An infinite doubly bridged ribbon of BeI₂, with a cell of 6.7 bohr and model ions

The chain runs along x with period a = 6.7 bohr, and each cell holds Be at (0, 0, 0) and I at ±(1/2, 3.25, 0), given as (x/a, y, z) with y and z in bohr. The atoms are clamped model ions, with Z = 2, r_c = 1 for Be, and Z = 7, r_c = 1 for I. They repel as point charges, and attract an electron by −Z[erf(2r/r_c + 2) + erf(2r/r_c − 2)]/2r. Electrons, N = 16 per cell, move in all of three-dimensional space with kinetic energy p²/2 and repulsion 1/r (atomic units). Bound the ground-state energy per cell, e, in the limit of long periodic supercells. Then do the same for a second geometry (chain of edge-sharing tetrahedra), with N = 32. That chain runs along x with period a = 12 bohr, and each cell holds Be at ±(1/4, 0, 0) and I at ±(0, 3.5, 0), ±(1/2, 0, 3.5), given as (x/a, y, z) with y and z in bohr.

Bounds are rounded outwards (lower ones down, upper ones up). Gaps, percentages and bounds on energy differences come from the printed numbers.

From below. Replace the repulsion by erf(r/s)/r with s = 1.6, which is smaller and has a positive Fourier transform. Its energy then lies above its tangent at any reference charge (Onsager). Neutralize each ion by Gaussian clouds ∝ exp(−r²/w²), with the charges Be 2 (w = 2.4); I 7 (w = 1.9). The electrons become independent, and a cloud of charge q adds q erf(r/√(w² + s²))/r to its ion's potential, which makes it short-ranged:

r | 0.5 | 1 | 2 | 3 | 4
Be | 0.46 | −0.25 | −0.32 | −0.094 | −0.025
I | 2.0 | −0.48 | −0.88 | −0.20 | −0.040

The constants per cell are −N/(s√π) = −5.642 for the electrons' self-energy, −18.281 for the clouds', and 0.740 from the leftover repulsions Σqq′ erfc(d/√(w² + w′² + s²))/d between sites at distance d. They come from these pairs, at unrounded d:

pair | d | number per cell | energy
Be–I | 4.667 | 4 | 0.672
I–I | 6.500 | 1 | 0.025
Be–Be | 6.700 | 1 | 0.007
I–I | 6.700 | 2 | 0.036
others | – | – | 0.0003

Neumann walls can only lower the levels, so cut space at a centred tube of cross-section 17 × 12. Outside it the potential exceeds −0.0038, so nothing there lies below the Fermi level, −0.135. Each screened ion's potential is negative from the walls on, so adding its mirror images lowers the potential inside and makes it periodic. Those bands are certified with 2716 cosine and plane waves, where a Schur complement for the others costs 0.013, and on 20 k-points, where concavity in k costs 0.0044. With both allowances they sum to at least −4.597, and the occupied ones, with all but the farthest waves' part of that complement, are:

band | parity | near k = 0 | sampled range | electrons | energy
1 | even in y, even in z | −0.565 | −0.565 to −0.532 | 2 | −1.099
2 | odd in y, even in z | −0.532 | −0.532 to −0.503 | 2 | −1.037
3 | even in y, even in z | −0.273 | −0.313 to −0.264 | 2 | −0.563
4 | odd in y, even in z | −0.178 | −0.266 to −0.175 | 2 | −0.430
5 | even in y, even in z | −0.161 | −0.246 to −0.161 | 2 | −0.436
6 | even in y, odd in z | −0.205 | −0.205 to −0.173 | 2 | −0.380
7 | odd in y, odd in z | −0.179 | −0.179 to −0.154 | 2 | −0.335
8 | odd in y, even in z | −0.135 | −0.170 to −0.135 | 2 | −0.312
The energies total −4.592. Concavity, the farthest waves and rounding take off another 0.005.

From above. Take Bloch orbitals that vanish on the walls (2360 waves, periodic parts frozen around each of 7 k-points). Confining the electric field to the tube can only raise its energy (Thomson), which bounds the electrostatics by an Ewald sum over mirror images, whose cores only repel. The freezing damps exchange at separation r by no more than a factor 1 − (r/25)², and what lies beyond is negative and dropped.

trial state | kinetic | ions and Hartree ≤ | exchange ≤ | e ≤ | time
unpolarized | 7.066 | −26.058 | −4.580 | −23.57 | 8 s

The lower bound depends on the clouds as follows, each with its own s. The sums list the three constants in the order above, and gaps are relative to the trial state's exchange energy.

clouds | s | constants + bands | e ≥ | gap to −23.57, over 4.580 | time
points (w = 0) | 2.6 | −3.472 − 22.134 + 0.141 − 5.478 | −30.95 | 161% | 3 s
Be 2 (w = 2.4); I 7 (w = 1.9) | 1.6 | −5.642 − 18.281 + 0.740 − 4.597 | −27.78 | 92% | 3 s

At fixed clouds, s trades two losses, measured here in the best trial state: the dropped repulsion erfc(r/s)/r, mirror images included, and the energy of the density's fluctuations about its mean.

s | dropped repulsion | fluctuations | constants + bands | e ≥
0.72 | 0.380 | 8.29 | −12.538 − 20.526 + 0.450 − 0.906 | −33.52
1.1 | 0.887 | 4.30 | −8.206 − 19.676 + 0.542 − 1.799 | −29.14
1.6 | 1.86 | 2.22 | −5.642 − 18.281 + 0.740 − 4.597 | −27.78
2 | 2.85 | 1.43 | −4.514 − 17.079 + 0.977 − 7.525 | −28.15
2.4 | 3.98 | 0.986 | −3.761 − 15.890 + 1.299 − 10.720 | −29.08

The walls can also be moved in. The spreads are the electrons' uncertified rms y and z.

tube | potential outside ≥ | e ≥ (Neumann) | spread | e ≤ (Dirichlet) | spread
13 × 8 | −0.14 | −28.11 | 3.47, 1.44 | −23.17 | 3.28, 1.32
15 × 10 | −0.026 | −27.83 | 3.41, 1.43 | −23.51 | 3.34, 1.39
17 × 12 | −0.0038 | −27.78 | 3.38, 1.41 | −23.57 | 3.37, 1.42

So −27.78 ≤ e ≤ −23.57, a gap of 0.263 per electron. Per cell it is 92% of the trial exchange energy and 18% of the upper bound's size. Narrowing the tube to 13 × 8 costs 0.33 below and 0.40 above. At s = 1.6 the two losses make up 44.2% and 52.7% of the gap, and the band sum's allowances 0.4%, which leaves 2.7% for the rest.

The second chain. With s = 1.7 and the clouds Be 2 (w = 2.4); I 7 (w = 2), the pair terms include 1.623 from 8 Be–I at 4.610, 0.034 from 2 Be–Be at 6.000, 0.038 from 2 I–I at 7.000, 0.043 from 8 I–I at 7.778 and 0.001 from 8 Be–I at 9.657. In a tube of 18 × 18, the floor outside is −0.0039 and the bands fill to −0.250:

band | parity | near k = 0 | sampled range | electrons | energy
1 | even in y, even in z | −0.658 | −0.658 to −0.648 | 2 | −1.309
2 | even in y, even in z | −0.635 | −0.648 to −0.635 | 2 | −1.280
3 | odd in y, even in z | −0.628 | about −0.628 | 2 | −1.255
4 | even in y, odd in z | −0.628 | about −0.628 | 2 | −1.255
5 | even in y, even in z | −0.365 | −0.365 to −0.361 | 2 | −0.727
6 | even in y, even in z | −0.358 | −0.360 to −0.358 | 2 | −0.718
7 | even in y, even in z | −0.329 | −0.329 to −0.304 | 2 | −0.640
8 | even in y, odd in z | −0.301 | −0.313 to −0.301 | 2 | −0.615
9 | odd in y, even in z | −0.301 | −0.313 to −0.301 | 2 | −0.615
10 | even in y, even in z | −0.276 | −0.303 to −0.276 | 2 | −0.573
11 | odd in y, even in z | −0.282 | −0.282 to −0.277 | 2 | −0.557
12 | even in y, odd in z | −0.282 | −0.282 to −0.277 | 2 | −0.557
13 | odd in y, odd in z | −0.273 | −0.273 to −0.263 | 2 | −0.538
14 | odd in y, even in z | −0.269 | −0.269 to −0.260 | 2 | −0.529
15 | even in y, odd in z | −0.269 | −0.269 to −0.260 | 2 | −0.529
16 | odd in y, odd in z | −0.250 | −0.263 to −0.250 | 2 | −0.510
The energies total −12.207. Concavity, the farthest waves and rounding take off another 0.025.

trial state | kinetic | ions and Hartree ≤ | exchange ≤ | e ≤ | time
unpolarized | 13.955 | −51.995 | −9.149 | −47.18 | 7 s

clouds | s | constants + bands | e ≥ | gap to −47.18, over 9.149 | time
points (w = 0) | 2.6 | −6.944 − 44.267 + 0.300 − 11.093 | −62.01 | 162% | 4 s
Be 2 (w = 2.4); I 7 (w = 2) | 1.7 | −10.620 − 34.698 + 1.739 − 12.232 | −55.82 | 94% | 4 s

s | dropped repulsion | fluctuations | constants + bands | e ≥
0.77 | 0.861 | 15.0 | −23.447 − 39.020 + 1.078 − 2.803 | −64.20
1.2 | 2.08 | 7.43 | −15.045 − 37.245 + 1.309 − 6.113 | −57.10
1.7 | 4.11 | 3.95 | −10.620 − 34.698 + 1.739 − 12.232 | −55.82
2.1 | 6.09 | 2.59 | −8.597 − 32.521 + 2.232 − 18.038 | −56.93
2.5 | 8.31 | 1.80 | −7.222 − 30.364 + 2.877 − 24.198 | −58.91

tube | potential outside ≥ | e ≥ (Neumann) | spread | e ≤ (Dirichlet) | spread
14 × 14 | −0.12 | −55.98 | 2.73, 2.73 | −46.89 | 2.68, 2.68
16 × 16 | −0.024 | −55.81 | 2.69, 2.69 | −47.14 | 2.71, 2.71
18 × 18 | −0.0039 | −55.82 | 2.67, 2.67 | −47.18 | 2.73, 2.73

So −55.81 ≤ e ≤ −47.18, a gap of 0.270 per electron. Per formula unit (1 in the first cell and 2 in the second), the second energy minus the first lies between −4.34 and 4.19, though the upper bounds alone differ by −0.02.